CH₃ torsion in 2-chloro-4-methylthiophene: the A–E splitting

The CH₃ group of 2-chloro-4-methylthiophene (SMILES Cc1csc(Cl)c1) turns about its C–C bond. In cm⁻¹, on 2π-periodic functions,

H = −5.4 d²/dφ² + V, V = 243(1 − cos 3φ)/2 − 9(1 − cos 6φ)/2.

V was fitted to MP2/def2-TZVP energies along a relaxed scan, and F = 5.4 comes from the reduced moment of inertia; the rounded numbers define H.

H mixes the waves exp(imφ) only within a class of m modulo 3. Let E_A and E_E be the lowest levels for m ≡ 0 and m ≡ 1, and bound δ = E_E − E_A. All claims are about this model, not about experiment.

Bounds, including derived ones, are rounded outwards (lower ones down, upper ones up). Widths, ratios and the difference of two Ritz values come from the printed numbers.

With c = cos 3φ, V = 112.5 − 121.5c + 9c² ≥ 0. The positive function exp(bc) has local energy Hψ/ψ = V + 48.6(bc − b²(1 − c²)). At b = 0.9 that is 73.134 − 77.76c + 48.366c², least at c = 0.804, so by Barta's inequality both levels are at least 41.87.

In plane waves the diagonal is 5.4m² + 117, and m is coupled to m ± 3 by −60.75 and to m ± 6 by 2.25. For E_E keep the 3 waves m = −2, 1, 4, whose diagonal entries are 138.6, 122.4, 203.4. The lowest eigenvector of this block is about (0.553, 0.774, 0.308), and gives E_E ≤ 54.9.

Since V ≥ 0 and E_E ≤ 54.9, on the omitted waves H − E_E is at least the diagonal matrix 5.4m² − 54.9, which is 80.1 at m = −5, 209.7 at m = 7, 290.7 at m = −8 and 485.1 at m = 10, and larger beyond. Eliminating them (a Schur complement) therefore takes at most Σₘ H_am H_mb/(5.4m² − 54.9) from the block, as a matrix in a and b. The corners lose 60.75²/80.1 + 2.25²/290.7 = 46.092 at m = −2 and 60.75²/209.7 + 2.25²/485.1 = 17.610 at m = 4; the off-diagonal entries beside them lose −1.71 and −0.652, and the diagonal loses 0.0873 at m = 1. With 37.0 subtracted from its diagonal, the lowered block has the positive pivots 55.51, 22.51, 0.76. So E_E ≥ 37.0.

Keeping more waves of least |m| in each class gives:

waves | E_A | E_E | δ | width/final δ | time
1 | ≤ 117.0 | ≤ 122.5 | no bound | – | 1 ms
3 | [43.88, 52.83] | [37.0, 54.9] | [−16, 12] | 280 | 9 ms
5 | [48.12, 48.25] | [48.16, 48.47] | [−0.09, 0.35] | 4.5 | 10 ms
7 | [48.15004, 48.15044] | [48.2484, 48.2502] | [0.0979, 0.1002] | 0.023 | 30 ms
9 | [48.15010354, 48.15010360] | [48.2487446, 48.2487457] | [0.0986410, 0.0986422] | 1.2×10⁻⁵ | 50 ms

With 1 wave the omitted floor, 48.6 at |m| = 3, is not above the rounded upper bound 117, so E_A has no Schur bound. Barta's bound misses E_A by 6.3, or 64 times δ, and the Schur bound overtakes it with 3 waves. The two levels' brackets separate with 7 waves. The difference of two Ritz values is no bound: with 5 waves it is 0.22. For 2-chloro-4-methylthiophene the splitting is 2.9571 to 2.9573 GHz, 0.0183 of the free rotor's value 5.4 cm⁻¹.

Changing one thing at a time:

change | waves | E_A | δ | lower end/0.0986410
CD₃ (F = 2.75) | 11 | [34.872, 34.873] | [0.002574, 0.002576] | 0.0261
CT₃ (F = 1.87) | 13 | [28.911, 28.912] | [0.0001752, 0.0001754] | 0.00178
cos 6φ term dropped | 11 | [51.029, 51.030] | [0.0907021, 0.0907023] | 0.920
coefficient 243 lowered to 210 | 9 | [44.125, 44.126] | [0.1639, 0.1640] | 1.66
coefficient 243 raised to 280 | 11 | [52.317, 52.318] | [0.05743, 0.05744] | 0.582

Without the term in cos 6φ H is Mathieu's operator with q = 243/48.6 ≈ 5.00000. The deep-well formula 291.6·√(2/π)·q^(3/4)·exp(−4√q) gives 0.1015, which is 1.12 times the certified 0.0907021.

Gaps and ratios use the printed bounds unless stated. Intermediate decimals and uncertified values are each rounded from full precision. The final splitting is the row with 9 waves.